Sharing the kinetic energy among the terms of the potential −0.25/r + 0.25√r + r^(3/2)

In the continuum in three dimensions, H = −∇² + V(r) (ħ = 1, mass ½), with V(r) = −0.25/r + 0.25√r + r^(3/2). Bound the lowest level E for ℓ = 1, ℓ = 3 and ℓ = 5 by splitting H into three one-term problems. Errors, in brackets, are relative to the kinetic energy.

Bounds are rounded outwards (lower ones down, upper ones up), and the scaled levels ε are rounded down. Errors come from the printed numbers.

Give each term a share x of T = −∇². The lowest level of a sum is at least the sum of the lowest levels, which by scaling are 0.0625ε/x for −0.25/r, 0.25^(4/5) x^(1/5) ε for 0.25√r and x^(3/7) ε for r^(3/2). Each ε is the level for coefficients of unit size. It depends on λ, where the centrifugal term is (λ² − ¼)/r². For −1/r, ε = −1/(1 + 2λ)². Validated node counts bound ε from below in the other cases. The best shares make ⟨T⟩ equal in the pieces' own ground states. Next, λ²/r² can have its own shares y, so that a piece's kinetic part is proportional to x(−d²/dr² − 1/(4r²)) + yλ²/r², and its own λ is λ√(y/x). The best y make the pieces agree on ⟨1/r²⟩ too. Moments are uncertified, as is a piece's slack, which is its energy in the true state minus its lowest level. Errors are measured from the middle of the true level's interval.

For ℓ = 1, λ = 1.5, and the true level has 4.411258 < E < 4.411259, ⟨T⟩ ≈ 1.92 and ⟨1/r²⟩ ≈ 0.529. With ε = −0.0625, 2.30049 and 4.25082, equal shares give −0.012 + 0.609 + 2.655, or E ≥ 3.25 (60%), and ⟨T⟩ ≈ 0.0352, 0.366 and 3.41. Shares 0.0451, 0.0419 and 0.913 give −0.08661 + 0.40236 + 4.08820, or E ≥ 4.4039 (0.38%), with ⟨T⟩ ≈ 1.92, 1.92 and 1.92, and ⟨1/r²⟩ ≈ 0.640, 0.556 and 0.524. With both kinds of share:
term | x | y | own λ | ε | level | ⟨1/r²⟩ | share of slack
−0.25/r | 0.018 | 0.0593 | 2.7226 | −0.024073 | −0.083587 | 0.529 | 78%
0.25√r | 0.035 | 0.0461 | 1.7215 | 2.38654 | 0.402656 | 0.529 | 17%
r^(3/2) | 0.947 | 0.8946 | 1.4579 | 4.18796 | 4.091352 | 0.529 | 5%
This sums to E ≥ 4.41042 (0.044%), so y removes 89% of the error. The radial function r exp(−½(r/b)²) has ⟨H⟩ ≈ 2.5/b² − 0.188063/b + 0.302473√b + 1.917686b^(3/2). At b = 1.14 that is 1.92367 − 0.16497 + 0.32295 + 2.33418, so E ≤ 4.4159 (0.24%). The radial function r exp(−½(r/b)^1.8) has ⟨H⟩ ≈ 1.974843/b² − 0.169443/b + 0.320009√b + 2.287436b^(3/2). At b = 1.01 that is 1.935931 − 0.167765 + 0.321605 + 2.321833, so E ≤ 4.41161 (0.018%).

For ℓ = 3, λ = 3.5, and the true level has 7.383989 < E < 7.383990, ⟨T⟩ ≈ 3.13 and ⟨1/r²⟩ ≈ 0.202. With ε = −0.015625, 2.95445 and 7.10007, equal shares give −0.003 + 0.782 + 4.434, or E ≥ 5.21 (69%), and ⟨T⟩ ≈ 0.00879, 0.469 and 5.70. Shares 0.0177, 0.0311 and 0.9512 give −0.05517 + 0.48683 + 6.94945, or E ≥ 7.3811 (0.092%), with ⟨T⟩ ≈ 3.12, 3.13 and 3.13, and ⟨1/r²⟩ ≈ 0.223, 0.208 and 0.202. With both kinds of share:
term | x | y | own λ | ε | level | ⟨1/r²⟩
−0.25/r | 0.0059 | 0.0203 | 6.4922 | −0.00511348 | −0.054168 | 0.202
0.25√r | 0.024 | 0.033 | 4.1041 | 3.11405 | 0.487214 | 0.202
r^(3/2) | 0.9701 | 0.9467 | 3.4575 | 7.04181 | 6.950791 | 0.202
This sums to E ≥ 7.38383 (0.0051%), so y removes 94% of the error. The radial function r³ exp(−½(r/b)^1.9) has ⟨H⟩ ≈ 3.918959/b² − 0.120821/b + 0.368703√b + 3.3560236b^(3/2). At b = 1.12 that is 3.124170 − 0.107876 + 0.390199 + 3.977883, so E ≤ 7.38438 (0.012%).

For ℓ = 5, λ = 5.5, and the true level has 10.1195453 < E < 10.1195454, ⟨T⟩ ≈ 4.27 and ⟨1/r²⟩ ≈ 0.121. With ε = −1/144, 3.44244 and 9.76623, equal shares give −0.0013 + 0.9116 + 6.0988, or E ≥ 7.00 (73%), and ⟨T⟩ ≈ 0.00391, 0.547 and 7.84. Shares 0.0101, 0.0255 and 0.9644 give −0.04297 + 0.54516 + 9.61568, or E ≥ 10.1178 (0.041%), with ⟨T⟩ ≈ 4.25, 4.28 and 4.27, and ⟨1/r²⟩ ≈ 0.129, 0.123 and 0.121. With both kinds of share:
term | x | y | own λ | ε | level | ⟨1/r²⟩
−0.25/r | 0.0032 | 0.0111 | 10.244 | −0.00216595 | −0.0423037 | 0.120
0.25√r | 0.019 | 0.0266 | 6.5077 | 3.65309 | 0.5454602 | 0.121
r^(3/2) | 0.9778 | 0.9623 | 5.4562 | 9.70929 | 9.6163202 | 0.121
This sums to E ≥ 10.119476 (0.0016%), so y removes 96% of the error. The radial function r⁵ exp(−½(r/b)^1.9) has ⟨H⟩ ≈ 5.56073043/b² − 0.0966525/b + 0.4087957√b + 4.509857b^(3/2). At b = 1.14 that is 4.278802 − 0.084783 + 0.436474 + 5.489339, so E ≤ 10.11984 (0.0069%).